¹⁰B in Elliott's model with Majorana exchange and spin–orbit coupling: Casimir bounds

¹⁰B is modelled as three protons and three neutrons in the p shell, a finite basis of three oscillator orbitals, outside ⁴He. In MeV,
H = −0.1 Q·Q − 0.2 M − 2 Σl·s,
where Q = Σ √(16π/5) r²Y₂ is Elliott's quadrupole operator within the shell (oscillator length 1), M sums the exchange of positions over all pairs, and Σl·s is the spin–orbit coupling. Bound the ground-state energy E.

Bounds are rounded outwards (lower ones down, upper ones up). Gaps come from the printed numbers.

E is at least the sum of the terms' separate minima, which group theory bounds. Q·Q = 4C − 3L(L + 1) ≤ 4C, with the SU(3) Casimir C = λ² + μ² + λμ + 3λ + 3μ. The orbital symmetry is a Young diagram of 6 boxes, with at most four columns (for the four spin–isospin states). Its greatest C comes from giving its rows to orbitals (n_z, n_x, n_y) in an extreme order, with λ = Σ(n_z − n_x) and μ = Σ(n_x − n_y). For [4 2],
4·(1,0,0) + 2·(0,1,0) = (4, 2, 0), so (λ, μ) = (2, 2) and C = 24.
M is fixed by the diagram, as pairs in a row minus pairs in a column: 7 − 2 = 5.
The five diagrams are:
diagram | quanta | (λ, μ) | C | M | −0.4 C − 0.2 M
[4 2] | (4, 2, 0) | (2, 2) | 24 | 5 | −10.6
[4 1 1] | 4·(1,0,0) + (0,1,0) + (0,0,1) = (4, 1, 1) | (3, 0) | 18 | 3 | −7.8
[3 3] | 3·(1,0,0) + 3·(0,1,0) = (3, 3, 0) | (0, 3) | 18 | 3 | −7.8
[3 2 1] | 3·(1,0,0) + 2·(0,1,0) + (0,0,1) = (3, 2, 1) | (1, 1) | 9 | 0 | −3.6
[2 2 2] | 2·(1,0,0) + 2·(0,1,0) + 2·(0,0,1) = (2, 2, 2) | (0, 0) | 0 | −3 | 0.6

Next, l·s is 1/2 in p3/2 and −1 in p1/2. Filling in that order with protons and with neutrons, Σl·s ≤ 2·[3·(1/2)] = 3. Together, E ≥ −10.6 − 2·3 = −16.6 MeV.

The density-matrix conditions DQG (⟨O†O⟩ ≥ 0 for O quadratic in the nucleon operators) and T1, T2 (⟨O†O + OO†⟩ ≥ 0 for cubic O) treat the terms together. The caps Q·Q ≤ 96, M ≤ 5 and Σl·s ≤ 3 can be added to them. Gaps to the best upper bound are shares of the quadrupole energy's cap, 9.6 MeV, and the relaxations' means are uncertified.
method | bound | gap | ⟨Q·Q⟩ | ⟨M⟩ | ⟨Σl·s⟩ | time
separate minima | ≥ −16.60 | 34% | – | – | – | –
DQG | ≥ −16.19 | 29% | 111.68 | 6.44 | 1.87 | 30 ms
DQG, caps | ≥ −15.37 | 21% | 93.33 | 5.00 | 2.52 | 30 ms
DQG, T1, T2 | ≥ −14.23 | 8.9% | 87.95 | 4.57 | 2.26 | 70 ms
DQG, T1, T2, caps | ≥ −14.23 | 8.9% | 87.95 | 4.57 | 2.26 | 80 ms
Hartree–Fock | ≤ −11.51 | – | 55.52 | 4.04 | 2.58 | 60 ms
diagonalization | ≤ −13.38 | – | 80.42 | 3.92 | 2.28 | 10 ms

The DQG optimum exceeds Q·Q's cap by 15.68 and M's cap by 1.44. Adding one cap alone raises its bound to −15.59 for Q·Q and −15.37 for M, and the other changes nothing to these digits. With T1 and T2, the caps add nothing to these digits. In the best trial state, the terms fall short of their caps by 0.1·(96 − 80.42) ≈ 1.56 MeV (Q·Q), 0.2·(5 − 3.92) ≈ 0.22 MeV (M) and 2·(3 − 2.28) ≈ 1.44 MeV (Σl·s). In all, −14.23 ≤ E ≤ −13.38 MeV, with the lower bound from the row for DQG, T1 and T2, whose own certificate isn't printed. Since no other term can pass its cap, the ground state has ⟨Q·Q⟩ ≥ (13.38 − 0.2·5 − 2·3)/0.1 ≥ 63.